Anticommutators of three-fermion operators for the Hubbard model on an infinite decorated chain of three sites per cell

The number of electrons is free. h is the hopping below for each spin, plus U(n↑ − ½)(n↓ − ½) on each site of one cell. H is the sum of h over all shifts of the site numbers by multiples of 3. Enclose the ground-state energy per cell, e₀, for
  (a) the hopping (−2c₁†c₃ − 4c₂†c₃ − c₂†c₄ − c₂†c₅ − 4c₃†c₄ − 2c₃†c₆ + h.c.), with U = 8
  (b) the hopping (−c₁†c₃ − c₂†c₃ − 4c₂†c₄ − c₂†c₅ − c₃†c₄ − 4c₃†c₆ + h.c.), with U = 32
  (c) the hopping (−c₁†c₃ − 3c₂†c₃ − 3c₂†c₄ − c₂†c₅ − c₃†c₄ − 4c₃†c₆ + h.c.), with U = 8, 32, 8 site by site
  (d) the hopping (−c₁†c₃ − c₂†c₃ − 2c₂†c₄ − c₂†c₅ − 2c₃†c₄ − 2c₃†c₆ + h.c.), with U = 8

Bounds are rounded outwards (lower ones down, upper ones up). Percentages come from the rounded numbers as printed.

(a) For the annihilator χ of one site and spin, let ζ = 2n − 1 for the opposite spin there. Let η be (U/8)ζχ plus each neighbour's annihilator times a share of that bond's hopping. Then η†η + ηη† is the number r², the sum of the squared coefficients. With A = rχ + η and B = rχ − η, A†A + BB† = 2r(r + K), where K is the site's shares of the bonds plus half its interaction. So K ≥ −r. Take, for one translate of each site,
  at c₄, η = ζc₄ − (1/2)c₂ − c₃ − (1/2)c₆, r² = 1 + 1/4 + 1 + 1/4 = 5/2
  at c₅, η = ζc₅ − (1/2)c₂ − c₆ − (1/2)c₇ − (1/2)c₈, r² = 1 + 1/4 + 1 + 1/4 + 1/4 = 11/4
  at c₆, η = ζc₆ − c₃ − (3/2)c₄ − 3c₅ − 3c₇ − c₉, r² = 1 + 1 + 9/4 + 9 + 9 + 1 = 93/4
Each bond's two shares add up to its hopping, so H is the sum of the K over sites and spins, and e₀ ≥ −2(√10/2 + √11/2 + √93/2) = −√10 − √11 − √93 ≥ −16.1226.

For an upper bound, use a product of dimers, between which hopping has mean 0. A dimer with hopping t and repulsions U and U′ has the ground-state energy −√(4t² + (U + U′)²/16), and a lone electron has −U/4. Take the dimers 3–4, 5–8 and 6–7, repeated every six sites. Averaging over two cells, e₀ ≤ (−√(64 + 16) − √(4 + 16) − √(64 + 16))/2 = −5√5 ≤ −11.1803.

Hence −16.1226 ≤ e₀ ≤ −11.1803, a gap of 95% of the trial energy's depth below the level of separate atoms (at −6).

(b) Take, for one translate of each site,
  at c₄, η = 4ζc₄ − 2c₂ − (1/2)c₃ − (1/2)c₆, r² = 16 + 4 + 1/4 + 1/4 = 41/2
  at c₅, η = 4ζc₅ − (1/2)c₂ − (1/2)c₆ − 2c₇ − (1/2)c₈, r² = 16 + 1/4 + 1/4 + 4 + 1/4 = 83/4
  at c₆, η = 4ζc₆ − 2c₃ − (1/2)c₄ − (1/2)c₅ − (1/2)c₇ − 2c₉, r² = 16 + 4 + 1/4 + 1/4 + 1/4 + 4 = 99/4
So e₀ ≥ −2(√82/2 + √83/2 + 3√11/2) = −3√11 − √82 − √83 ≥ −28.1157.

Take the dimers 2–4, 5–7 and 6–9, repeated every six sites. Averaging over two cells, e₀ ≤ (−√(64 + 256) − √(64 + 256) − √(64 + 256))/2 = −12√5 ≤ −26.8328.

Hence −28.1157 ≤ e₀ ≤ −26.8328, a gap of 45% of the trial energy's depth below the level of separate atoms (at −24).

(c) Take, for one translate of each site,
  at c₄, η = ζc₄ − (1/2)c₂ − (1/2)c₃ − (1/2)c₆, r² = 1 + 1/4 + 1/4 + 1/4 = 7/4
  at c₅, η = 4ζc₅ − (1/2)c₂ − 2c₆ − (5/2)c₇ − (1/2)c₈, r² = 16 + 1/4 + 4 + 25/4 + 1/4 = 107/4
  at c₆, η = ζc₆ − 2c₃ − (1/2)c₄ − c₅ − (1/2)c₇ − 2c₉, r² = 1 + 4 + 1/4 + 1 + 1/4 + 4 = 21/2
So e₀ ≥ −2(√7/2 + √107/2 + √42/2) = −√7 − √42 − √107 ≥ −19.4706.

Take the dimers 2–4, 5–7 and 6–9, repeated every six sites. Averaging over two cells, e₀ ≤ (−√(36 + 100) − √(36 + 100) − √(64 + 16))/2 = −2√5 − 2√34 ≤ −16.1340.

Hence −19.4706 ≤ e₀ ≤ −16.1340, a gap of 81% of the trial energy's depth below the level of separate atoms (at −12).

(d) Take, for one translate of each site,
  at c₄, η = ζc₄ − c₂ − c₃ − (1/2)c₆, r² = 1 + 1 + 1 + 1/4 = 13/4
  at c₅, η = ζc₅ − (1/2)c₂ − (1/2)c₆ − c₇ − (1/2)c₈, r² = 1 + 1/4 + 1/4 + 1 + 1/4 = 11/4
  at c₆, η = ζc₆ − c₃ − (1/2)c₄ − (1/2)c₅ − c₇ − c₉, r² = 1 + 1 + 1/4 + 1/4 + 1 + 1 = 9/2
So e₀ ≥ −2(√13/2 + √11/2 + 3√2/2) = −3√2 − √11 − √13 ≥ −11.1649.

Take the dimers 2–4, 5–7 and 6–9, repeated every six sites. Averaging over two cells, e₀ ≤ (−√(16 + 16) − √(16 + 16) − √(16 + 16))/2 = −6√2 ≤ −8.4852.

Hence −11.1649 ≤ e₀ ≤ −8.4852, a gap of 108% of the trial energy's depth below the level of separate atoms (at −6).